The vertical singlet–triplet gap of 9H-purine, by partitioning

9H-Purine, C₅H₄N₄, has the SMILES c1ncc2nc[nH]c2n1, whose order numbers its heavy atoms. It is held planar, with these (y, z) in Å: C1 (0.58, −2.10), N2 (−0.76, −2.17), C3 (−1.45, −1.03), C4 (−0.78, 0.20), N5 (−1.19, 1.52), C6 (−0.07, 2.20), N7 (1.07, 1.42), C8 (0.64, 0.11), N9 (1.36, −1.01). Hydrogens lie on the outer bisectors, with C–H = 1.09 Å and N–H = 1.01 Å. Ĥ is the Coulomb Hamiltonian of 8 of its 10 valence π electrons (54 electrons in all are frozen) in 8 orbitals: π₂² π₃² π₄² π₅² of Hartree–Fock (RHF) in cc-pVDZ, and the 4 virtual π combinations closest to the STO-3G space. Its rounded integrals define a finite-basis problem, not the continuum one. Energies are in mEh, with totals counted from E(RHF) = −409.502 Eh. The Fock levels are π₂ −539 (24% on N2), π₃ −465 (26% on N5), π₄ −384, π₅ −329 (23% on C4), π₆ 171 (33% on C3), π₇ 222 (30% on C8), π₈ 290 (33% on C6) and π₉ 438 (23% on C4). Percentages are uncertified weights of orbitals on atoms and, below, of vectors in excitations i → a of the RHF determinant (only the largest are listed). The active orbitals are then relaxed to minimize the mean energy of the two states below (CASSCF), and keep their names.

Bound G = E(triplet) − E(singlet) between the lowest states of each spin in these orbitals (labels in Cs), from growing sets of perturbatively selected configurations. Bounds are rounded outwards. Widths are taken from the printed bounds; other table entries, intermediate steps and diagnostics use unrounded values.

As an exception, the bounds on G come from the printed bounds on the two energies. The Ritz bound U is rounded up.

Each set starts from the heaviest configuration in its spin's lowest state, as found by an untimed diagonalization. The kept configurations give a Ritz bound U, with residual r. Replacing Ĥ's block among the others by anything smaller gives a lower bound, as a small Schur complement. Two choices are a flat floor q, and a scaled diagonal U + κ(D − U), with D each configuration's mean energy. The best q and κ are found from that whole block, and proved by Cholesky factorizations. For small r, the scaled bound is usually about U − e₂/κ, where e₂ = Σr²/(D − U) is the second-order correction.

The singlet (1764 ¹A′ states) starts from RHF's occupations. Its largest second-order terms are 10.7 (π₄ π₅ → π₆ π₇), 5.88 (π₅² → π₆²) and 3.92 (π₅² → π₇²). With a residual norm of 257.95 and q = 121, the flat bound is 61.87 − √(59.13² + 257.95²) ≈ −202.8.
kept | ms | U | ‖r‖ | q | flat bound | e₂ | κ | scaled bound | state that limits κ
1 | 3100 | 2.8 | 258 | 121 | −202.8 | 80.9 | 0.24 | −172.9 | 22% π₄ → π₆
6 | 1600 | −17.1 | 231 | 122 | −189.8 | 56.5 | 0.27 | −153.1 | 22% π₄ → π₆
29 | 2700 | −45.1 | 181 | 131 | −169.2 | 31.2 | 0.32 | −128.1 | 23% π₄ → π₆
107 | 1400 | −75.1 | 102 | 208 | −121.3 | 6.95 | 0.50 | −91.0 | 1.7% π₂ π₄ π₅ → π₆ π₇ π₈
313 | 1600 | −80.1 | 72.0 | 465 | −91.4 | 3.00 | 0.56 | −86.1 | 1.5% π₂² π₃ → π₆ π₇ π₈
794 | 3100 | −82.9 | 34.6 | 498 | −85.5 | 0.629 | 0.67 | −84.1 | 2.4% π₂ π₄² → π₈² π₉
With 313 kept, the scaled bound is 2.4 under the uncertified −83.686, and the flat one 7.7. Plain U − e₂ is no bound: with 1 kept it gives −78.1, above that −83.686.

The triplet (2352 ³A′ states) starts from π₅ → π₆. Left outside is a state that is 42% π₄ → π₆, too low for a useful κ. With a residual norm of 240.31 and q = 111, the flat bound is 141.13 − √(30.13² + 240.31²) ≈ −101.1.
kept | ms | U | ‖r‖ | q | flat bound | e₂ | κ | scaled bound | state that limits κ
1 | 7000 | 171.3 | 240 | 111 | −101.1 | – | – | – | 42% π₄ → π₆
8 | 4300 | 151.5 | 233 | 127 | −101.1 | – | – | – | 69% π₄ → π₆
33 | 7600 | 127.8 | 214 | 188 | −68.1 | 52.2 | 0.19 | −23.1 | 37% π₅ → π₈
131 | 5500 | 96.9 | 163 | 210 | −51.0 | 25.4 | 0.32 | 17.8 | 37% π₅ → π₈
401 | 6800 | 74.2 | 102 | 336 | 20.1 | 7.50 | 0.53 | 57.4 | 1.7% π₂ π₃ π₄ → π₇² π₈
1060 | 7900 | 66.9 | 54.1 | 379 | 54.6 | 1.72 | 0.66 | 64.0 | 2.4% π₃ π₄² π₅² → π₆² π₇² π₉
With 401 kept, the scaled bound is 7.5 under the uncertified 64.908, and the flat one 45. Plain U − e₂ is no bound: with 33 kept it gives 75.6, above that 64.908. Ignoring the signs outside the kept 401, as Gershgorin's discs do, would cut κ from 0.53 to −1.49.

Row by row, with the better lower bound, G lies in [−103.9, 344.2], [−84.0, 304.6], [22.0, 255.9], [92.9, 187.9], [137.5, 160.3] and [146.9, 151.0]. The last is [3.99, 4.11] eV, with a width of 2.8% of the uncertified |G| = 148.6 mEh. In this space the singlet is lower, as row 3 is the first to show.